A spin-1 Coulomb problem with Rashba coupling, in an in-plane Zeeman field

In effective atomic units, H = ½p² + 0.25(S_xp_y − S_yp_x) − 0.25S_x − 1/r, with spin-1 matrices S. Enclose E, the lowest level with even parity under x → −x combined with 2S_x² − 1, in the 2D continuum.

Bounds are rounded outwards (lower ones down, upper ones up), and each ε up to which W ≥ 0 is proved is rounded down. Gaps and percentages come from the printed numbers.

Without the attraction, H₀ has the lowest band ½p² − √((0.25p_y − 0.25)² + (0.25p_x)²). At its minimum the spin lies along the field, and the energy is E₀ = −0.25²/2 − 0.25 = −9/32. Below, a label (m, spin) stands for its normalized projection on the mirror sector, so that m = 0 with +1 has the spinor (|+1⟩ + |−1⟩)/√2.

Absorbing the coupling into a matrix gauge field costs at most (0.0625 + 0.0625)/2, so the diamagnetic inequality gives E ≥ −2 − 0.0625 − 0.25 = −2.3125. Giving 0.44p² to the attraction puts its lowest level in this sector, n = 1/2, at −2/0.88. Then the band of H₀ − 0.44p² starts at −0.25²/0.24 − 0.25 = −49/96. Together, E ≥ −2.784. From above, the trial function e^(−λr) with n, m, spin = 1/2, 0, 0 has ⟨H⟩ = 0.5λ² − 2λ, and λ = 2 gives E ≤ −2.

To prove E ≥ ε, show that H − ε has no negative eigenvalue. For a share t of the kinetic energy, write H − ε = [t(p² + λ²)/2 − 1/r] + W. The bracket is diagonal in the Sturmians, which are Coulomb functions with the common exponent λ and ⟨1/r⟩ = 1. Its entries are tλn − 1, with n = radial nodes + |m| + ½, so only the first few are negative. If W ≥ 0, then W ≥ WP(PWP)⁻¹PW for any projector P (Aronszajn), and with P on a few Sturmians that leaves a finite matrix.

Now P takes all Sturmians with n ≤ N. The upper bound is Rayleigh–Ritz's in the same shells, with its own λ, and both are checked in interval arithmetic.
N | functions | λ | t | lower | upper | gap/binding | seconds, given λ
1/2 | 2 | 2 | 0.887 | −2.3014 | −2.250 | 0.026 | 0.01
3/2 | 7 | 2 | 0.885 | −2.295842 | −2.29546 | 1.9e-4 | 0.01
5/2 | 15 | 2 | 0.88 | −2.2957985 | −2.2957965 | 9.9e-7 | 0.01
The binding energy obeys 2.0145465 ≤ E₀ − E ≤ 2.0145485, and relative gaps use its lower end. The earlier lower bounds fall short of the best upper one by 0.83% (diamagnetic inequality) and 24% (shared kinetic energy).

At N = 3/2 and λ = 2, a small t leaves more Sturmians with tλn < 1, and a large t makes W ≥ 0 fail sooner:
t | 1/(tλ) | W ≥ 0 is proved up to ε = | lower
0.09 | 5.56 | −0.465 | none found
0.2 | 2.50 | −0.690 | none found
0.5 | 1.00 | −1.313 | −2.29639
0.885 | 0.565 | −2.292 | −2.295842
0.94 | 0.532 | −2.651 | −2.651

The best Ritz function's moments (uncertified), with the first trial's in brackets, are ⟨1/r⟩ ≈ 4.00 (4.00), ⟨r⟩ ≈ 0.499 (0.500), ⟨S_xp_y − S_yp_x⟩ ≈ −0.368 (0) and ⟨S_x⟩ ≈ 0.994 (0). The weights of abs(m) = 0 and 1 are 0.9838 and 0.0162.

Other levels, bounded the same way:
sector | level | lower | upper | level − E ≥ | ≤
odd mirror parity | 1 | −2.0318 | −2.0317 | 0.2639 | 0.2641

Varying a factor on the coupling:
factor | E₀ | binding at least | at most
0.3 | −0.2528 | 2.0012 | 2.0013
0.7 | −0.2653 | 2.0070 | 2.0071
1 | −9/32 | 2.0145 | 2.0146
1.4 | −0.31125 | 2.0289 | 2.0290